Carrying a lower bound's operators from one geometry to the next: 6 electrons in 6 orbitals of the triplet [F][Ge][GeH3] with its Ge2–Ge3 bond stretched to 2.90 Å

The triplet FGe₂H₃ (SMILES [F][Ge][GeH3], with its heavy atoms numbered from the left), with its Ge2–Ge3 bond stretched from 2.51 to 2.90 Å. Bond lengths in Å: Ge3–H4 1.52. We keep 6 electrons in 6 localized ROHF/def2-SVP orbitals of the triplet, and freeze the other 70. Filled in the mean field: 1 = σ(Ge3–H4), 2 = s(Ge2). Half filled: 3 = σ(Ge2–Ge3), 4 = p(Ge2). Empty: 5 = σ*(Ge2–Ge3), 6 = σ*(Ge3–H4).

Let a_p and b_p remove an up and a down electron from orbital p, and E_pq = a_p†a_q + b_p†b_q. Then H = Σ h_pq E_pq + ½ Σ (pq|rs) (E_pq E_rs − δ_qr E_ps) is defined by these rounded integrals, with h_pq = h_qp and (pq|rs) = (qp|rs) = (rs|pq). Any others are set to zero. That can drop small repulsion integrals. With that and the rounding, this H is only a model of the active space. Energies are in millihartree.
h11 = −1922, h22 = −1893, h33 = −1606, h44 = −1452, h55 = −1414, h66 = −1251, h12 = −40, h13 = −44, h15 = 34, h16 = 16, h23 = −58, h25 = −104, h26 = −26, h35 = 4, h36 = −69, h56 = 44
(11|11) = 562, (11|22) = 188, (11|33) = 253, (11|44) = 160, (11|55) = 210, (11|66) = 469, (22|22) = 397, (22|33) = 288, (22|44) = 343, (22|55) = 327, (22|66) = 184, (33|33) = 318, (33|44) = 246, (33|55) = 288, (33|66) = 258, (44|44) = 341, (44|55) = 284, (44|66) = 160, (55|55) = 315, (55|66) = 213, (66|66) = 441
(12|12) = 4, (13|13) = 19, (15|15) = 8, (16|16) = 106, (23|23) = 61, (24|24) = 70, (25|25) = 54, (26|26) = 3, (34|34) = 15, (35|35) = 65, (36|36) = 20, (45|45) = 16, (56|56) = 9
(11|12) = −11, (11|13) = −33, (11|15) = −2, (11|16) = −76, (11|23) = 48, (11|26) = 19, (11|35) = −65, (11|36) = 42, (11|56) = −25, (22|12) = 8, (22|13) = 22, (22|15) = −6, (22|16) = 12, (22|23) = −28, (22|25) = 42, (22|26) = −2, (22|35) = 49, (22|36) = 6, (22|56) = −4, (33|12) = 10, (33|13) = 23, (33|15) = −14, (33|16) = 26, (33|23) = 32, (33|25) = 9, (33|35) = −25, (33|36) = −2, (33|56) = −2, (44|12) = 5, (44|13) = 16, (44|15) = −4, (44|16) = 10, (44|23) = −34, (44|25) = 30, (44|26) = −2, (44|35) = 47, (44|36) = 3, (44|56) = −3, (55|12) = 7, (55|13) = 19, (55|15) = −8, (55|16) = 21, (55|23) = 3, (55|25) = 29, (55|26) = −2, (55|35) = 20, (55|56) = −2, (66|12) = −8, (66|13) = −25, (66|16) = −63, (66|23) = 50, (66|26) = 13, (66|35) = −67, (66|36) = 24, (66|56) = −14
(12|13) = 8, (12|15) = −4, (12|16) = 11, (12|23) = 5, (12|25) = 4, (12|35) = −2, (13|15) = −10, (13|16) = 27, (13|23) = 5, (13|25) = 3, (13|56) = −3, (15|16) = −14, (15|23) = −7, (15|35) = 8, (15|36) = −3, (15|56) = 4, (16|23) = 8, (16|26) = −8, (16|35) = −11, (16|36) = −20, (16|56) = 7, (23|25) = 24, (23|26) = 2, (23|35) = −46, (23|36) = −3, (23|56) = −2, (24|34) = −19, (24|45) = 11, (25|56) = −2, (26|35) = −2, (26|36) = 7, (26|56) = −4, (34|45) = 5, (35|36) = 3, (36|56) = −12

E₀ is the lowest energy of this finite-basis H for 6 electrons with total spin 1. ⟨H⟩ is linear in the moments γ_pq = ⟨E_pq⟩ and Γ(pq|rs) = ⟨E_pq E_rs⟩ − δ_qr γ_ps, the spin-free one- and two-electron reduced density matrices (RDMs). As H is real, we can take the state to be real, with γ_pq = γ_qp and Γ(pq|rs) = Γ(rs|pq) = Γ(qp|sr). Minimizing ⟨H⟩ over all values of the moments that meet a chosen set of necessary conditions is a semidefinite program, and gives a lower bound (the variational 2-RDM method, or bootstrap).

Our operators are the excitations E_pq, the triplet excitations M_pq = √6 b_p†a_q, the singlet pairs S_pq = b_q a_p + b_p a_q, the triplet pairs T_pq = √6 a_q a_p, the hole pairs S† and T†, and c_p = √2 a_p and c†. The square roots only clear fractions. Averaging a state over all directions of its spin leaves γ and Γ unchanged, so we always do so, for trial states too. Then γ and Γ determine the averages of our operators' products. Normal ordering gives
⟨M_pq†M_rs⟩ = 3δ_pr γ_qs − Γ(qp|rs) − 2Γ(qs|rp)
⟨S_pq†S_rs⟩ = Γ(pr|qs) + Γ(ps|qr)

The N-representability conditions that we impose are:
- Sum rules, two for the number of electrons and one for the total spin: Σ γ_pp = 6, Σ_r Γ(pq|rr) = 5γ_pq and Σ Γ(pq|qp) = −10.
- Box bounds: 0 ≤ γ_pp ≤ 2, 0 ≤ Γ(pp|qq) ≤ 4, and any other γ is within ±1 and Γ within ±2.
- ⟨A†A⟩ ≥ 0 for each single operator A above.
- The square O†O has ⟨O†O⟩ ≥ 0 for every real combination O of the operators in a chosen basis, so that their moment matrix ⟨A†B⟩ is positive semidefinite. It has a block for each type of operator, and the constant 1 counts as type E. Complete blocks give the P (S, T), Q (S†, T†) and G (E, M) conditions.

This H is small enough to diagonalize, so we do that first. To make a trial state, we take the main kets of the exact lowest state, and optimize and round their amplitudes. This trial state, which we don't normalize, gives an upper bound. In its kets, pq creates the singlet pair a_p†b_q† + a_q†b_p†, pp creates a_p†b_p†, and a lone p creates a_p†.
ψ = 100|11 22 3 4⟩ − 9|22 66 3 4⟩ − 7|11 23 4 5⟩ − 7|11 55 3 4⟩ − 4|11 33 2 4⟩ − 4|11 35 2 4⟩ − 3|11 24 3 5⟩ − 3|11 33 4 5⟩ − 3|22 33 4 6⟩ − 2|22 66 1 4⟩ − |12 66 3 4⟩ − |15 33 2 4⟩ + |22 56 3 4⟩
Its energy is U ≈ −6838.205, and its correlation energy, counted from its first ket, is 22. The orbitals hold 1.98, 1.97, 1.00, 1.00, 0.03 and 0.02 electrons. By the gap we mean U minus the lower bound, and by a gain or loss a rise or fall of the lower bound. We also solve with complete blocks beforehand, and use that bound and E₀ to judge our progress and decide when to stop.

We start from 61 operators, and add 9 by a quick search that, after each solve, takes the candidate with the highest estimated gain per operator. That gives this basis:
Complete blocks: c, c†
Block E: 1, E11, E15, E16, E22, E23, E24, E25, E33, E34, E35, E43, E44, E52, E55, E61, E66
Block M: M11, M13, M16, M21, M22, M25, M26, M33, M34, M43, M44, M52, M55, M56, M61, M63, M66
Block S: S11, S16, S22, S25, S33, S34, S44, S55, S66
Block S†: S11†, S16†, S22†, S25†, S33†, S34†, S44†, S55†, S66†
Block T: T16, T25, T34
Block T†: T16†, T25†, T34†
The bound is then −7689.

At each step we look for single operators or small groups that would rule out the current minimizer, and shortlist them, mainly by cheap estimates that use ψ. We try each candidate by solving again, and keep the one that raises the bound most per operator. Those that we show or work through are picked afterwards: the winner, and a sample that favours large gains and violations. Choices are made before rounding, and ties or very near ties are broken arbitrarily. Gains, losses and computed bounds follow from the rounded gaps, so a very small gain or loss shows as zero. Moments, matrix entries, weights and other diagnostics are each rounded from unrounded values, so they can disagree in the last digits, or show as zero when small. Numbers are computed in floating point unless they are called proved. Proved bounds are rounded outwards, and the windows between them come from the printed numbers, as do percentages. By the minimizer we mean the optimal moments, taken near their analytic centre if they aren't unique.

In tables, O combines the new operators, and perhaps some already in the basis, so that its square has a negative average at the minimizer.

Steps 1 to 15, showing only what we keep:
step | gap | add | O | ⟨O†O⟩ | in ψ | gain
1 | 851 | E13 | E13 − 0.9 E15 | −4.0 | 0.01 | 258
2 | 593 | M32 | M32 − 0.8 M26 − 0.7 M13 | −16 | 3.0 | 146
3 | 447 | M35 | M35 − 0.7 M63 + 0.7 M66 | −12 | 1.5 | 112
4 | 335 | E51 | E13 − 0.7 E51 | −1.8 | 1.0 | 76
5 | 258.9 | E36 | E25 + E36 | −3.9 | 0.02 | 69.4
6 | 189.5 | E26 | E26 − 0.8 E44 | −2.7 | 0.64 | 67.7
7 | 121.8 | S35 | S35 + S44 | −7.8 | 0.03 | 24.8
8 | 97.0 | E53 | E23 − 0.5 E35 − 0.5 E53 | −0.25 | 0.13 | 21.9
9 | 75.1 | E56 | E23 − E56 | −3.6 | 0.05 | 15.4
10 | 59.7 | E12 | E12 − 0.8 E44 | −2.0 | 0.66 | 16.9
11 | 42.8 | E32 | E35 − 0.3 E32 | −0.070 | 0.023 | 9.3
12 | 33.5 | E31 | E16 + 0.3 E31 + 0.1 E61 | −0.078 | 0.074 | 6.8
13 | 26.72 | S23† | S33† + 0.8 S23† | −0.11 | 0.019 | 3.80
14 | 22.92 | S35† | S22† − S23† + 0.5 S44† + 0.4 S35† | −0.13 | 0.056 | 3.42
15 | 19.50 | E21 | E36 + 0.9 E21 | −0.13 | 0.032 | 2.12

With 15 operators added, the gap is 17.38. We stop here, and accept this gap against the 7.62 that complete blocks would leave. We try removing each operator in turn, and drop 30 that add little. We keep these, with a gap of 18.48:
Block E: all but E14, E41, E42, E43, E44, E45, E46, E54, E62, E63, E64 and E65
Block M: M11, M16, M22, M25, M26, M33, M35, M44, M52, M55, M56, M61, M63, M66
Block S: S22, S25, S33, S35, S44, S55, S66
Block S†: S11†, S22†, S23†, S25†, S33†, S35†, S44†, S55†, S66†

The dual solution is a certificate: it writes ⟨H⟩ as the bound plus nonnegative terms, such as weighted squares. A term's slack is its value in ψ, so the slacks add up to the gap and show where the bound, or ψ, falls short. In a tight certificate, an operator's square can therefore have a large weight only if the operator nearly annihilates ψ. A certificate's split into squares isn't unique, so squares that we quote in different places can come from different splits.

The sum-of-squares certificate for the conditions that we chose, rounded to rational numbers and verified in exact arithmetic, proves E₀ ≥ −6856.69. These are some of its main squares:
weight | operator | slack
275 | E66 + 0.96 E11 − 0.35 E35 − 2.29 + … | 0.7
225 | E16 + 0.13 E61 − 0.12 E35 − 0.11 + … | 2.4
50 | M16 − 0.17 M26 + 0.13 M56 − 0.12 M61 + … | 1.5
34 | M25 + 0.39 M35 + 0.23 M22 − 0.18 M44 + … | 2.5
The sum E11 + E66 counts the electrons in σ(Ge3–H4) and σ*(Ge3–H4) together, and that number fluctuates much less than its parts: its variance is 0.0018 in ψ, against 0.034 for E66 alone.
To see why E16 and E61 go together, note that E16|22 66 3 4⟩ = E61|11 22 3 4⟩. These kets have amplitudes −9 and 100 in ψ, so they cancel in E16 + 0.09 E61. Its square averages to 0.0020 in ψ, against 0.017 for E16 alone.
Note that M16|22 66 3 4⟩ = −M61|11 22 3 4⟩. These kets have amplitudes −9 and 100 in ψ, so they cancel in M16 − 0.09 M61. Its square averages to 0.0060 in ψ, against 0.052 for M16 alone.

With the trial state, we have proved −6856.69 ≤ E₀ ≤ −6838.20, a window of 18.49, or 84% of ψ's correlation energy. Our earlier diagonalization gave E₀ ≈ −6839.19, so the lower bound is off by 17.50 and the upper by 0.99.

The next geometry: 6 electrons in 6 orbitals of the triplet [F][Ge][GeH3] with its Ge2–Ge3 bond stretched to 6.00 Å. The orbitals are now 1 = σ(Ge3–H4), 2 = s(Ge2), 3 = sp(Ge3), 4 = pz(Ge2), 5 = p(Ge2), 6 = σ*(Ge3–H4). We number each geometry's orbitals to match the last as well as we can, by their names, integrals and mean-field density, and carry each operator over by those numbers. H now has these integrals:
h11 = −1664, h22 = −1562, h33 = −1224, h44 = −1190, h55 = −1202, h66 = −1008, h13 = −10, h15 = −1, h16 = 37, h23 = 1, h25 = 31, h36 = −77, h56 = −1
(11|11) = 560, (11|22) = 86, (11|33) = 298, (11|44) = 84, (11|55) = 87, (11|66) = 469, (22|22) = 422, (22|33) = 98, (22|44) = 359, (22|55) = 363, (22|66) = 86, (33|33) = 397, (33|44) = 96, (33|55) = 101, (33|66) = 307, (44|44) = 349, (44|55) = 314, (44|66) = 84, (55|55) = 359, (55|66) = 87, (66|66) = 440
(13|13) = 26, (16|16) = 107, (24|24) = 78, (25|25) = 78, (36|36) = 29, (45|45) = 20
(11|13) = −34, (11|16) = −76, (11|25) = −9, (11|35) = 4, (11|36) = 53, (22|13) = 5, (22|16) = 2, (22|23) = −2, (22|35) = −3, (33|13) = 31, (33|16) = 34, (33|25) = −13, (33|35) = 5, (33|36) = −2, (44|13) = 4, (44|16) = 2, (44|35) = −3, (55|13) = 5, (55|16) = 3, (55|35) = −3, (66|13) = −25, (66|16) = −63, (66|25) = −9, (66|35) = 4, (66|36) = 32
(13|16) = 32, (13|36) = 2, (16|36) = −22

As before, we first diagonalize H, solve with complete blocks, and make a trial state:
ψ = 100|11 22 3 4⟩ − 12|11 55 3 4⟩ − 9|22 66 3 4⟩ − 4|22 33 4 6⟩ − 2|22 66 1 4⟩ + |55 66 3 4⟩
Its energy is U ≈ −5890.660, and its correlation energy, counted from its first ket, is 21. The orbitals hold 1.98, 1.97, 1.00, 1.00, 0.03 and 0.02 electrons.

With the same 55 operators, the bound is −5897.01 and the gap is 6.35. This is what removing some of them would lose, for the last H and for this one:
operator | loss before | loss now
E15 | 53.5 | 0.29
E24 | 75.9 | 0.00
S35 | 3.67 | 0.03
S44 | 3.25 | 5.91
S55 | 14.3 | 5.97
S44† | 98.4 | 27.3

If a square averages to −v at the minimizer, forcing it up to zero should raise the bound by about kv²/2, where k is its stiffness. A new operator often gains more than that, since it allows other squares too. One extra solve gives the stiffness of every square: 1/k = gᵀ(∇²Φ)⁻¹g, where g is the gradient of that average with respect to the independent moments, and Φ = −μ Σ log det is the interior-point solver's barrier, summed over the blocks and scalar inequalities, at the central path's point with μ = gap/200.

Step 1. The gap is 6.35. We try 30 candidates, and show 9.
Slack in each block or other part of the certificate, leaving out any that rounds to zero: single operators 1.6, E 2.4, M 1.7, S 0.3, S† 0.4.
Terms with most slack, taking at most one from each block: the square of M16 − 0.1 M61 − 0.09 M11 + 0.09 M63 + … with weight 68 has 1.4; the square of E16 − 0.22 E11 + 0.21 E33 + 0.2 E13 + … with weight 278 has 1.1; the square of S24† with weight 78 has 1.1.
(a) The minimizer has Γ(16|36) = 0.08 (0.02 in ψ; coefficient −44 in ⟨H⟩, counting every term with this moment) and Γ(13|16) = −0.09 (−0.04 in ψ; coefficient 64 in ⟨H⟩). For A = M16, B = M31, C = M61 and D = M63,
⟨A†A⟩ = 3γ66 − 2Γ(11|66) − Γ(16|61) = 0.078
⟨A†B⟩ = −3Γ(13|16) = 0.28, ⟨B†B⟩ = 3γ11 − 2Γ(11|33) − Γ(13|31) = 2.90
⟨A†C⟩ = −3Γ(16|16) = 0.56, ⟨B†C⟩ = −2Γ(11|36) − Γ(13|61) = −0.01, ⟨C†C⟩ = 3γ11 − 2Γ(11|66) − Γ(16|61) = 5.90
⟨A†D⟩ = −3Γ(16|36) = −0.25, ⟨B†D⟩ = −3Γ(13|63) = 0.13, ⟨C†D⟩ = 3γ13 − 2Γ(13|66) − Γ(16|63) = 0.14, ⟨D†D⟩ = 3γ33 − 2Γ(33|66) − Γ(36|63) = 2.96
So O = A − 0.1B − 0.1C + 0.1D has ⟨O†O⟩ = −0.028, against 0.031 in ψ.
Adding M31 would give the enlarged matrix the lowest eigenvalue −0.043, whose eigenvector's square has stiffness 550, which suggests a gain of 0.51. It gains 2.07.
(b) The minimizer has Γ(36|66) = 0.031 (0.004 in ψ; coefficient 64 in ⟨H⟩), Γ(36|36) = −0.028 (0.000 in ψ; coefficient 29 in ⟨H⟩), Γ(33|36) = 0.022 (0.004 in ψ; coefficient −4 in ⟨H⟩), Γ(33|33) = 0.03, Γ(33|66) = 0.03, Γ(36|63) = 0.02 and Γ(66|66) = 0.025. For O = S66 − 0.9 S36 + 0.8 S33,
⟨O†O⟩ = 2Γ(66|66) + 0.81[Γ(33|66) + Γ(36|63)] + 1.28Γ(33|33) − 3.6Γ(36|66) + 3.2Γ(36|36) − 2.88Γ(33|36) = 0.050 + 0.041 + 0.038 − 0.112 − 0.090 − 0.063 = −0.136, against 0.023 in ψ.
Adding S36 would give eigenvalue −0.056 and stiffness 710, so we expect 1.1. It gains 0.99.
Gains from other candidates: E63 → 1.00; E65 → 0.05; M36 → 0.98; S13 → 0.23; S34 and S46 → 0.00; S56† → 0.02; T13† and T16† → 1.02.
We keep M31, which moves an electron from σ(Ge3–H4) to sp(Ge3) and flips its spin.

With 1 operator added, the gap is 4.28. We stop here, and accept this gap against the 2.017 that complete blocks would leave. We try removing each operator in turn, and drop 15 that add little. We keep these, with a gap of 4.45:
Block E: all but E12, E14, E21, E24, E26, E34, E41, E42, E43, E44, E45, E46, E54, E62, E63, E64 and E65
Block M: M11, M16, M22, M31, M33, M55, M56, M61, M63, M66
Block S: S22, S33, S44, S55, S66
Block S†: S11†, S22†, S33†, S44†, S55†, S66†

The sum-of-squares certificate for the conditions that we chose, rounded to rational numbers and verified in exact arithmetic, proves E₀ ≥ −5895.12. These are some of its main squares:
weight | operator | slack
376 | E11 + 0.9 E66 + 0.5 E33 − 2.42 + … | 0.22
152 | M16 − 0.1 M61 − 0.05 M31 + 0.04 M63 + … | 0.44
106 | S22† + 0.18 S44† + 0.15 S55† | 0.36
38 | E25 + 0.15 E52 + 0.07 E16 + 0.05 E13 + … | 0.06
The sum E11 + E66 counts the electrons in σ(Ge3–H4) and σ*(Ge3–H4) together, and that number fluctuates much less than its parts: its variance is 0.0020 in ψ, against 0.038 for E11 alone.

With the trial state, we have proved −5895.12 ≤ E₀ ≤ −5890.66, a window of 4.46, or 21% of ψ's correlation energy. Our earlier diagonalization gave E₀ ≈ −5890.79, so the lower bound is off by 4.33 and the upper by 0.13.

Here is a summary, with the gap that each H has if we give it the final basis, or complete blocks:
Ge2–Ge3 in Å | gap at first | added | dropped | kept | gap then | with the final basis | with complete blocks
2.9 | 851 | 15 | 30 | 55 | 18.48 | 1079 | 7.62
6 | 6.35 | 1 | 15 | 41 | 4.45 | 4.45 | 2.017